The bottom of a frustrated band on an infinite decorated chain of three sites per cell

The operator cᵢ† puts a particle on site i. H is the sum of h over all shifts of the site numbers by multiples of 3. Enclose the lowest one-particle energy E₀ for
  (a) h = (c₁†c₂ − c₁†c₃ + c₁†c₄ − c₂†c₄ − c₂†c₆ − c₃†c₆ + h.c.) + c₁†c₁ + c₂†c₂ + c₃†c₃
  (b) h = (−2c₁†c₂ − c₁†c₃ − 2c₁†c₄ − 2c₂†c₄ + 2c₂†c₆ − c₃†c₆ + h.c.) + c₁†c₁ + c₃†c₃
  (c) h = (c₁†c₂ − c₁†c₃ + c₁†c₄ + 2c₂†c₄ + c₂†c₆ + c₃†c₆ + h.c.) + c₁†c₁
  (d) h = (−c₁†c₂ − c₁†c₃ − c₁†c₄ + c₂†c₄ + c₂†c₆ + c₃†c₆ + h.c.) + 2c₁†c₁

Bounds are rounded outwards (lower ones down, upper ones up). Percentages come from the rounded numbers as printed.

(a) For amplitudes that gain a phase z = exp(ik) per cell, H becomes
  [1 + z + z⁻¹, 1 − z⁻¹, −1]
  [1 − z, 1, −z]
  [−1, −z⁻¹, 1 − z − z⁻¹]
Making every hopping negative can only lower E₀, as replacing ψ by |ψ| shows. The least ratio Hψ/ψ of any positive ψ is then a lower bound (Barta). With all hoppings negative and z = 1, (9, 6, 7) goes to (−28, −19, −22), so E₀ ≥ −19/6 ≥ −3.17.

With the true signs, and x = cos k in [−1, 1], the leading minors of H + 2.6 are
  2x + 3.6 ≥ 1.6, least at x = −1
  9.2x + 10.96 ≥ 1.76, least at x = −1
  −18.4x² + 11.2x + 30.256 ≥ 0.656, least at x = −1
The last is never negative and the others are positive, so by Sylvester's criterion E₀ ≥ −2.6. But det(H + 2.5) = −18x² + 11x + 26.875 is −2.125 at x = −1, so a level lies below −2.5.

Hence −2.6 ≤ E₀ ≤ −2.5, a gap of 2.9% of the upper bound's depth below the spectrum's mean (at 1). Numerically (uncertified) E₀ ≈ −2.5771, so the upper bound has 77% of the slack.

(b) Now H(z) is
  [1 − 2z − 2z⁻¹, −2 − 2z⁻¹, −1]
  [−2 − 2z, 0, 2z]
  [−1, 2z⁻¹, 1 − z − z⁻¹]
With all hoppings negative and z = 1, (4, 3, 2) goes to (−26, −20, −12), so E₀ ≥ −20/3 ≥ −6.67.

With the true signs, the leading minors of H + 5.8 are
  −4x + 6.8 ≥ 2.8, least at x = 1
  −31.2x + 31.44 ≥ 0.24, least at x = 1
  62.4x² − 251.04x + 188.792 ≥ 0.152, least at x = 1
So E₀ ≥ −5.8. But det(H + 5.7) = 61.6x² − 242.74x + 177.773 is −3.367 at x = 1, so a level lies below −5.7.

Hence −5.8 ≤ E₀ ≤ −5.7, a gap of 1.6% of the upper bound's depth below the spectrum's mean (at 2/3). Numerically E₀ ≈ −5.7958, so the upper bound has 96% of the slack.

(c) Now H(z) is
  [1 + z + z⁻¹, 1 + 2z⁻¹, −1]
  [1 + 2z, 0, z]
  [−1, z⁻¹, z + z⁻¹]
With all hoppings negative and z = 1, (9, 8, 7) goes to (−40, −34, −31), so E₀ ≥ −40/9 ≥ −4.45.

With the true signs, the leading minors of H + 3.3 are
  2x + 4.3 ≥ 2.3, least at x = −1
  2.6x + 9.19 ≥ 6.59, least at x = −1
  5.2x² + 22.96x + 18.727 ≥ 0.967, least at x = −1
So E₀ ≥ −3.3. But det(H + 3.2) = 4.8x² + 20.56x + 15.608 is −0.152 at x = −1, so a level lies below −3.2.

Hence −3.3 ≤ E₀ ≤ −3.2, a gap of 2.8% of the upper bound's depth below the spectrum's mean (at 1/3). Numerically E₀ ≈ −3.2143, so the lower bound has 86% of the slack.

(d) Now H(z) is
  [2 − z − z⁻¹, −1 + z⁻¹, −1]
  [−1 + z, 0, z]
  [−1, z⁻¹, z + z⁻¹]
With all hoppings negative and z = 1, (5, 5, 7) goes to (−17, −17, −24), so E₀ ≥ −24/7 ≥ −3.43.

With the true signs, the leading minors of H + 2.9 are
  −2x + 4.9 ≥ 2.9, least at x = 1
  −3.8x + 12.21 ≥ 8.41, least at x = 1
  −7.6x² + 17.4x + 25.609 ≥ 0.609, least at x = −1
So E₀ ≥ −2.9. But det(H + 2.8) = −7.2x² + 16.8x + 22.432 is −1.568 at x = −1, so a level lies below −2.8.

Hence −2.9 ≤ E₀ ≤ −2.8, a gap of 2.9% of the upper bound's depth below the spectrum's mean (at 2/3). Numerically E₀ ≈ −2.8730, so the upper bound has 73% of the slack.